Ising model on the lattice of corner-sharing octahedra, with J₁, J₂, J₂′ and J₃

The infinite lattice of corner-sharing octahedra consists of the integer points (x, y, z) with exactly one odd coordinate, with metric R² = x² + y² + z². Each site has a spin σ = ±1, and H = Σ J σᵢσⱼ, counting each pair once, with couplings labelled by symmetry class.

class | R² | example | pairs per site
1 | 2 | (1,0,0) to (0,1,0) | 4
2 | 4 | (0,1,0) to (2,1,0), ends share 2 class-1 neighbours | 2
2′ | 4 | (−1,0,0) to (1,0,0), ends share 4 class-1 neighbours | 1
3 | 6 | (2,1,0) to (0,0,1) | 8

Bound the ground-state energy per site, E₀, for (J₁, J₂, J₂′, J₃) = (−10, 6, 5, 1), (5, 1, 1, −1), (3, −2, 1, −1), (−4, 3, −3, 4) and (3, 1, −1, −1).

With spatial averages C = ⟨σᵢσⱼ⟩, the energy per site is E = 4J₁C₁ + 2J₂C₂ + J₂′C₂′ + 8J₃C₃. An inequality that holds in every state of a small cluster can be averaged over all the cluster's symmetry images. That makes it a linear constraint on these moments in any configuration, periodic or not. Below, a, b, c, … are the values on a cluster's sites, in order, and brackets give the classes of their pairs. Each step adds a constraint that the last optimum violates, and minimizes E again. The steps were picked from a wider search, with the final certificate known.

For (−10, 6, 5, 1), E = −40C₁ + 12C₂ + 5C₂′ + 8C₃. Term by term, E ≥ −65 at the moments (C₁, C₂, C₂′, C₃) = (1, −1, −1, −1).
On the right triangle a (1,0,0), b (0,1,0), c (2,1,0) [ab, ac in class 1; bc in 2], ⟨(b+c−a)²⟩ = 3 − 4C₁ + 2C₂ ≥ 1, as the sum is odd, so L₁ = 1 − 2C₁ + C₂ ≥ 0. It was −2 at the last optimum; now linear programming gives E ≥ −41 at (1, 1, −1, −1).
On the triangle a (1,0,0), b (2,1,0), c (0,0,1) [ab, ac in 1; bc in 3], (b+c−a)² ≥ 1 gives L₂ = 1 − 2C₁ + C₃ ≥ 0. It was −2; now E ≥ −25 at (1, 1, −1, 1).
On (−1,0,0), (1,0,0), (0,1,0) [ac, bc in 1; ab in 2′], (a+b−c)² ≥ 1 gives L₃ = 1 − 2C₁ + C₂′ ≥ 0. It was −2, but (0, −1, −1, −1) still reaches −25.
On (1,2,0), (0,0,1), (2,1,2) [all pairs in class 3], (a+b+c)² ≥ 1 gives L₄ = 1 + 3C₃ ≥ 0. It was −2; now E ≥ −65/3 at (1/3, −1/3, −1/3, −1/3).
On a (2,0,−1), b (0,−1,0), c (1,0,0), d (0,1,0), e (2,0,1) [ac, bc, cd, ce in 1; ae, bd in 2′; ab, ad, be, de in 3], ⟨(a+b−c+d+e)²⟩ = 5 − 8C₁ + 4C₂′ + 8C₃ ≥ 1, so L₅ = 1 − 2C₁ + C₂′ + 2C₃ ≥ 0. It was −2/3; now E ≥ −20 at (1/2, 0, 0, 0).
The certificate is E + 20 = 12L₁ + 3L₂ + (5/2)L₃ + (5/2)L₅, in which no term is negative. From above, a search of periodic cells suggests σ = −1 only where x + y − z ≡ 1, 3 mod 8 (12-site cell). Per cell 12 of 48, 12 of 24, 6 of 12 and 48 of 96 pairs are antiparallel, which matches the optimum, so E₀ = −20.
Relative to the ordering energy (a uniformly random configuration’s energy minus this one’s), 20, the gap went 225%, 105%, 25%, 25%, 8.3%, 0, and dropping one constraint reopens it to 95% (L₁), 15% (L₂), 25% (L₃) or 8.3% (L₅). For general couplings the multipliers are 2J₂ on L₁, −2J₁ − 2J₂ − J₂′ on L₂, (J₂′ − 2J₁ − 2J₂ − 8J₃)/2 on L₃ and (2J₁ + 2J₂ + J₂′ + 8J₃)/2 on L₅. Varying J₂′ alone, the proof holds for 0 ≤ J₂′ ≤ 8. Below 0 the structure is beaten by σ = +1 everywhere, with moments (1, 1, 1, 1). Above 8 it is beaten by σ = −1 only where x − y + z ≡ 1 mod 4 (6-site cell), with moments (0, −1, −1, 0).

For (5, 1, 1, −1), E = 20C₁ + 2C₂ + C₂′ − 8C₃. With L₁ to L₅, E ≥ −31 at (−1, −1, −1, 1).
On (1,0,0), (0,1,0), (0,0,1) [all pairs in class 1], (a+b+c)² ≥ 1 gives L₆ = 1 + 3C₁ ≥ 0. It was −2; now E ≥ −53/3 at (−1/3, −1, −1, 1).
On (2,1,0), (1,2,0), (0,0,1) [ab in 1; ac, bc in 3], (a+b−c)² ≥ 1 gives L₇ = 1 + C₁ − 2C₃ ≥ 0. It was −4/3; now E ≥ −37/3 at (−1/3, −1, −1, 1/3).
On the sites of L₁, (a+b+c)² ≥ 1 gives L₈ = 1 + 2C₁ + C₂ ≥ 0. It was −2/3; now E ≥ −11 at (−1/3, −1/3, −1, 1/3).
On (−1,0,0), (1,0,0), (0,2,1) [ab in 2′; ac, bc in 3], (a+b−c)² ≥ 1 gives L₉ = 1 + C₂′ − 2C₃ ≥ 0. It was −2/3; now E ≥ −31/3 at (−1/3, −1/3, −1/3, 1/3).
On a (0,−1,0), b (−1,0,0), c (1,0,0), d (0,1,0), e (0,0,1) [ab, ac, ae, bd, be, cd, ce, de in 1; ad, bc in 2′], ⟨(a+b+c+d+e)²⟩ = 5 + 16C₁ + 4C₂′ ≥ 1, so L₁₀ = 1 + 4C₁ + C₂′ ≥ 0. It was −2/3; now E ≥ −29/3 at (−1/3, −1/3, 1/3, 1/3).
The certificate is E + 29/3 = (8/3)L₆ + 4L₇ + 2L₈ + L₁₀. Take σ = −1 only at (0,1,0), (1,2,0), (0,0,1), (1,2,2), (0,3,2), (0,0,3), with periods (2,0,2), (2,0,−2), (0,4,0) (12-site cell). Per cell 32 of 48, 16 of 24, 4 of 12 and 32 of 96 pairs are antiparallel, which matches the optimum, so E₀ = −29/3.
Relative to the ordering energy, 29/3, the gap went 221%, 83%, 28%, 14%, 6.9%, 0, and dropping one constraint reopens it to 14% (L₆), 48% (L₇), 14% (L₈) or 6.9% (L₁₀). The simpler choice of σ = −1 only where 2x + z ≡ 0, 1 mod 4 (6-site cell) has moments (−1/3, 1/3, 1/3, 1/3), so the certificate's nonzero term is L₈ = 2/3, and it lies 2·(2/3) = 4/3 above the lower bound.

For (3, −2, 1, −1), E = 12C₁ − 4C₂ + C₂′ − 8C₃. With L₁ to L₁₀, E ≥ −31/3 at (−1/3, 1, 1/3, 1/3).
On (0,1,0), (2,1,0), (0,0,1) [ac in 1; ab in 2; bc in 3], (a−b+c)² ≥ 1 gives L₁₁ = 1 + C₁ − C₂ − C₃ ≥ 0. It was −2/3; now E ≥ −23/3 at (−1/3, 1/3, 1/3, 1/3).
The certificate is E + 23/3 = (2/3)L₆ + 2L₇ + L₁₀ + 4L₁₁. Take σ = −1 only where 2x + z ≡ 0, 1 mod 4 (6-site cell). Per cell 16 of 24, 4 of 12, 2 of 6 and 16 of 48 pairs are antiparallel, which matches the optimum, so E₀ = −23/3.
Relative to the ordering energy, 23/3, the gap went 35%, 0, and dropping one constraint reopens it to 4.3% (L₆), 26% (L₇), 8.7% (L₁₀) or 35% (L₁₁). As C₂′ = 1/3 − (4/3)L₆ + L₁₀, any configuration within ε of E₀ has 1/3 − 2ε ≤ C₂′ ≤ 1/3 + ε.

For (−4, 3, −3, 4), E = −16C₁ + 6C₂ − 3C₂′ + 32C₃. With L₁ to L₁₁, E ≥ −21 at (1/3, −1/3, 1, −1/3).
The certificate is E + 21 = 6L₁ + 2L₂ + 10L₄ + 3(1 − C₂′). Take σ = −1 only at (1,0,0), (0,1,0), (0,3,0), (0,0,1), (1,0,2), (0,0,3), with periods (2,0,2), (2,0,−2), (0,4,0) (12-site cell). Per cell 16 of 48, 16 of 24, 0 of 12 and 64 of 96 pairs are antiparallel, which matches the optimum, so E₀ = −21.
Relative to the ordering energy, 21, dropping one constraint reopens the gap to 19% (L₁), 6.3% (L₂) or 95% (L₄). For general couplings the multipliers are 2J₂ on L₁, −2J₁ − 2J₂ on L₂, (2J₁ + 2J₂ + 8J₃)/3 on L₄ and −J₂′ on (1 − C₂′). Varying J₃ alone, the proof holds for J₃ ≥ 1/4. Below 1/4 the structure is beaten by σ = +1 everywhere, with moments (1, 1, 1, 1).

For (3, 1, −1, −1), E = 12C₁ + 2C₂ − C₂′ − 8C₃. With L₁ to L₁₁, E ≥ −25/3 at (−1/3, −1/3, 1, 1/3).
The certificate is E + 25/3 = (4/3)L₆ + 4L₇ + 2L₈ + (1 − C₂′). Take σ = −1 only at (0,1,0), (1,2,0), (0,3,0), (0,0,1), (1,2,2), (0,0,3), with periods (2,0,2), (2,0,−2), (0,4,0) (12-site cell). Per cell 32 of 48, 16 of 24, 0 of 12 and 32 of 96 pairs are antiparallel, which matches the optimum, so E₀ = −25/3.
Relative to the ordering energy, 25/3, dropping one constraint reopens the gap to 8.0% (L₆), 64% (L₇) or 16% (L₈). As C₂ = −1/3 − (2/3)L₆ + L₈, any configuration within ε of E₀ has −1/3 − (1/2)ε ≤ C₂ ≤ −1/3 + (1/2)ε.

The searches whose results were kept took 1 s.